Weighted cluster bounds for the Kondo lattice model on the simple cubic lattice at n = 1/4

Spin-½ electrons move on an infinite three-dimensional lattice. Each site i also has a localized spin ½, labelled i′. The bond vectors, in the lattice basis, are (1,0,0), (0,1,0), (0,0,1). Each site has six bonds.

  H = −Σ_bonds t T_ij + Σ_sites J_K S_i·S_i′,

with T_ij = Σ_σ (c†_iσ c_jσ + h.c.), n_i = n_i↑ + n_i↓ and S_i the spin at i. Here t = 1 and J_K = −2. There are n = 1/4 electrons per site, and e is the ground-state energy per site. How well do clusters of 2 to 6 sites, and stars, bound e from below?

Bounds are rounded outwards (lower ones down, upper ones up), and levels are rounded down unless marked “about”; a tiny safety margin can shift even round values. Unless stated otherwise, gaps and percentages come from the printed numbers.

Single bonds. Sharing each site's terms equally among its bonds writes H as a sum of two-site operators h.
  3 per cell: h = −T_12 − (1/3)(S_1·S_1′ + S_2·S_2′). With N = 0 to 4 electrons the lowest levels are 0, −13/12, −2.0179, −13/12 and 0.
A bond holds N = 1/2 on average, and the cheapest mixture has N = 0 and 1, with weights 1/2 and 1/2, so e ≥ 3 × [1/2 × (0) + 1/2 × (−1.0834)] = −1.6251.

Stars. Give each site its own terms, with μ = −3, and half of each of its bonds. Its neighbours then enter through a single orbital 2, with hopping ½√(Σt²).
  Σt² = 6 × 1², so h = −√1.5 T_12 − 2 S_1·S_1′ + 3 n_1, with lowest levels 0, −0.5, −0.9045, 4.25 − 0.25√73 ≥ 2.1139 and 6 for N = 0 to 4.
So e ≥ −0.9045 − 3 × 0.25 = −1.6545.

Upper bounds come from trial states. Uncorrelated sites, filled at random so as to minimize just the on-site terms, have energy −0.125. A Fermi sea among frozen local spins (a net spin of 0.53 per site) gives e ≤ −1.0233. Separate rods holding 1/2 of the bonds, in matrix-product states of bond dimension 50, give e ≤ −0.7580. A gap is the distance from a lower bound to −1.0233, relative to the energy −0.125 + 1.0233 = 0.8983 gained over the uncorrelated sites.

Anderson's clusters. Averaging a ground state over the lattice's symmetries keeps its energy and gives equivalent terms equal means. So if a cluster operator h has the same total coefficient, for each type of term, as one cell of H − μ Σ n_i, then e − 0.25μ = ⟨h⟩, which is at least the lowest level λ of h over all sectors of particle number and Sᶻ. Each bound has its own best μ, and a cluster's means refer to a mixture of the lowest states of h with the right density. The table gives the lower bound on e when each total is shared equally, and when the shares are optimized. Sites are named by position, so 100 is the site at (1,0,0).
row | sites | shape | bonds | largest sector | equal weights | optimized | gap | seconds
(a) | 000 001 010 | path | 2 | 56 | −1.7160 | −1.6251 | 67% | <0.1
(b) | 000 001 010 011 | 4-ring | 4 | 346 | −1.6251 | −1.6251 | 67% | 0.1
(c) | 000 001 010 100 | star | 3 | 346 | −1.8571 | −1.6251 | 67% | 0.1
(d) | 000 001 010 011 100 | 4-ring, one dangling site | 5 | 2252 | −1.6866 | −1.5855 | 63% | 2
(e) | 001 010 011 012 021 | star | 4 | 2252 | −1.9557 | −1.5840 | 62% | 0.8
(f) | 000 001 010 011 100 101 | two 4-rings | 7 | 15184 | −1.6121 | −1.5602 | 60% | 42
(g) | 001 010 011 012 021 111 | star | 5 | 15184 | −2.0632 | −1.5569 | 59% | 100
With equal weights (c), (d), (e) and (g) each lose to some smaller cluster. Optimized, (d) with 5 sites beats every equal-weight row. At equal size, optimized (e) beats (d) and (g) beats (f) despite having fewer bonds.

Number the sites as listed, from 1. Row (d) has bonds 12 13 15 24 34. Its optimized weights, at μ = −5.7, round to
  h = −1.63(T_12 + T_13)/2 − 0.51 T_15 − 0.86(T_24 + T_34)/2 − 0.76 S_1·S_1′ − 0.87(S_2·S_2′ + S_3·S_3′)/2 − 0.2 S_4·S_4′ − 0.17 S_5·S_5′ + 2.14 n_1 + 2.38(n_2 + n_3)/2 + 0.77 n_4 + 0.41 n_5.
With 0, 1, 2, … electrons the lowest levels are about 0.00, −0.160, −0.161, 0.19, 0.61, 1.69, 2.79, 4.01, 5.30, 8.21, 11.40. The proved minimum gives e ≥ −0.1613 − 5.7 × 0.25 = −1.5863. A separate certificate, not shown, has less rounded coefficients, and its own minimum over all particle numbers gives −1.5855.

Row (e) has bonds 13 23 34 35. In its certificate, at μ = −5.67, h is the sum over rows of the coefficient times the average of the operators.
operators | equal share | mean at equal shares (uncertified) | optimized coefficient, rounded
S_i·S_i′, total −2:
  S_1·S_1′, S_2·S_2′, S_4·S_4′, S_5·S_5′ | 4/5 | 0.03 | −0.87
  S_3·S_3′ | 1/5 | 0.10 | −1.13
n_i, total 5.67:
  n_1, n_2, n_4, n_5 | 4/5 | 0.16 | 2.62
  n_3 | 1/5 | 0.62 | 3.05
The terms that leave no choice add −3(T_13 + T_23 + T_34 + T_35)/4.
The levels are about 0.00, −0.166, −0.167, 0.44, 1.04, 1.65, 2.36, 3.07, 3.78, 7.33, 11.34. The proved minimum gives e ≥ −0.1668 − 5.67 × 0.25 = −1.5843. A separate certificate with less rounded coefficients gives −1.5840. Equal weights let ⟨n_3⟩ exceed ⟨n_1⟩ by 0.46, and the optimum brings both to about 0.25.

Reweighting (e) gains 0.3717, or 40% of its gap at equal weights. By the unrounded bounds of separate runs, reweighting only n_i gives 99% of that gain and only S_i·S_i′ gives 7%.

The gap 0.5607 of (e) splits among the terms of H by the difference of their uncertified means:
term | coefficient per site | mean in the bound | in the best trial state | part of the gap
T_ij | −3 | 0.497 | 0.328 | 0.507
S_i·S_i′ | −2 | 0.046 | 0.019 | 0.054

Result: −1.5569 ≤ e ≤ −1.0233, a gap of 59%. The lower bound comes from row (g), by a separate certificate that is not shown.